A ground-state bootstrap for a spin-½ chain with XXZ and XX terms

Each site n ∈ ℤ has a spin ½, with Pauli matrices Xₙ, Yₙ, Zₙ, and

H = Σₙ [XₙXₙ₊₁Zₙ₊₂ − XₙXₙ₊₁].

Without a trial state, bound ⟨XₙXₙ₊₁⟩ and the energy per site, e, in every translation-invariant ground state.

Bounds are rounded outwards (lower ones down, upper ones up). Widths and percentages come from the printed bounds.

A ground state is stationary and no local operator A can lower its energy, so ⟨[H, A]⟩ = 0 and ⟨A†[H, A]⟩ ≥ 0. Here

[H, Xₙ] = 2i(Xₙ₋₂Xₙ₋₁Yₙ),
[H, Yₙ] = 2i(−Xₙ₋₁Zₙ − ZₙXₙ₊₁ − Xₙ₋₂Xₙ₋₁Xₙ + Xₙ₋₁ZₙZₙ₊₁ + ZₙXₙ₊₁Zₙ₊₂),
[H, Zₙ] = 2i(Xₙ₋₁Yₙ + YₙXₙ₊₁ − Xₙ₋₁YₙZₙ₊₁ − YₙXₙ₊₁Zₙ₊₂).

A semidefinite program over locally translation-invariant density matrices on four spins gives only ⟨XₙXₙ₊₁⟩ ≥ −1. Each line adds one equation, or the real part of one inequality, rescaled and with its strings translated to the origin. It was picked for its gain and brevity, from up to 12 violated ones tried at that step. Its value at the previous optimum and the program's new bound follow. Any last steps that gained almost nothing are left out.
- A = Y₁ + 3iZ₁X₂: ⟨3Z₁ + 10X₁X₂ − 3X₁X₃ − 6X₁X₂Z₃⟩ ≥ 3 (was −13.00), and now ⟨XₙXₙ₊₁⟩ ≥ −0.289.
- A = Z₁X₂ − iZ₁Y₂: ⟨X₁X₂⟩ ≥ 0 (was −0.29), and now ⟨XₙXₙ₊₁⟩ ≥ −0.001.

Starting afresh from ⟨XₙXₙ₊₁⟩ ≤ 1:
- A = 3X₁ − iY₁: ⟨X₁X₂ + 3X₁X₂Z₃⟩ ≤ 0 (was 1.00), and now ⟨XₙXₙ₊₁⟩ ≤ 0.905.
- A = Y₁X₂: ⟨Z₁ − Z₁Z₃ + X₁Z₂X₃ + X₁X₂X₃X₄⟩ = 0 (was 0.27), and now ⟨XₙXₙ₊₁⟩ ≤ 0.894.
- A = X₁X₂ + Y₁Y₂ + Z₁Z₂: ⟨2X₁X₂ − 2X₁X₃ − 3X₁X₂Z₃ + X₁Z₂X₃ + X₁X₂Z₄ + X₁X₃Z₄⟩ ≥ 0 (was −0.04), and now ⟨XₙXₙ₊₁⟩ ≤ 0.892.
- A = Z₁Y₂X₃: ⟨Z₁Z₂ − Y₁Z₂Y₃ − Z₁Z₂Z₄ − X₁Y₂Y₃X₄⟩ = 0 (was 0.14), and now ⟨XₙXₙ₊₁⟩ ≤ 0.889.

Starting afresh from e ≤ 1.225:
- A = Z₁ − iY₁X₂: ⟨Z₁ + 2X₁X₂ − X₁X₃ − 2X₁X₂Z₃⟩ ≥ 1 (was −3.62), and now e ≤ 0.155.
- A = X₂ − iY₁Z₂ − iZ₁Y₂: ⟨4X₁X₂ + 4X₁X₃ − 5X₁X₂Z₃ + 2X₁Z₂X₃ − 2X₁X₃Z₄⟩ ≥ 0 (was −3.88), and now e ≤ 0.004.
- A = Z₁X₂ − iZ₁Y₂: ⟨X₁X₂⟩ ≥ 0 (was −0.10), and now e ≤ 0.001.

The state may be averaged over complex conjugation and over the Pauli strings that commute with H, which settles many equations. With the remaining ones that fit the window (for single strings A within it), and the inequalities of all A on k adjacent spins, the bounds are as follows. Widths are those of e, relative to the estimate |e| ≈ 1.20111 from the trial state below.

spins | k | equations | ⟨XₙXₙ₊₁⟩ | e | width / |e| | time
3 | 1 | 0 | −0.667 to 0.924 | −1.334 to 0.001 | 111% | 0.04 s
4 | 2 | 3 | −0.001 to 0.882 | −1.225 to 0.001 | 102% | 0.07 s
5 | 3 | 14 | 0.349 to 0.867 | −1.202 to −0.810 | 33% | 0.4 s
6 | 3 | 61 | 0.369 to 0.864 | −1.201292 to −0.827 | 31% | 5 s

A matrix-product state of bond dimension 16 has ⟨XₙXₙ₊₁⟩ = 0.8632 and proves e ≤ −1.20111. On six spins:

conditions | ⟨XₙXₙ₊₁⟩
equations only | −0.865 to 0.865
equations, k = 1 | −0.401 to 0.865
equations, k = 2 | −0.001 to 0.865
equations, k = 3 | 0.369 to 0.864
e ≤ −1.20111 only | 0.852 to 0.873
equations, k = 3, e ≤ −1.20111 | 0.8619 to 0.8633

The interval from commutators, of width 0.495, is 24 times wider than the one from the trial energy, of width 0.021. On six spins positivity alone gives e ≥ −1.201412, and commutators raise that to −1.201292, closing about 40% of its gap to −1.20111. Without a trial state, the best bounds are 0.369 ≤ ⟨XₙXₙ₊₁⟩ ≤ 0.864 and −1.201292 ≤ e ≤ −0.827. They come from the first table's row for six spins. The programs' certificates are not printed.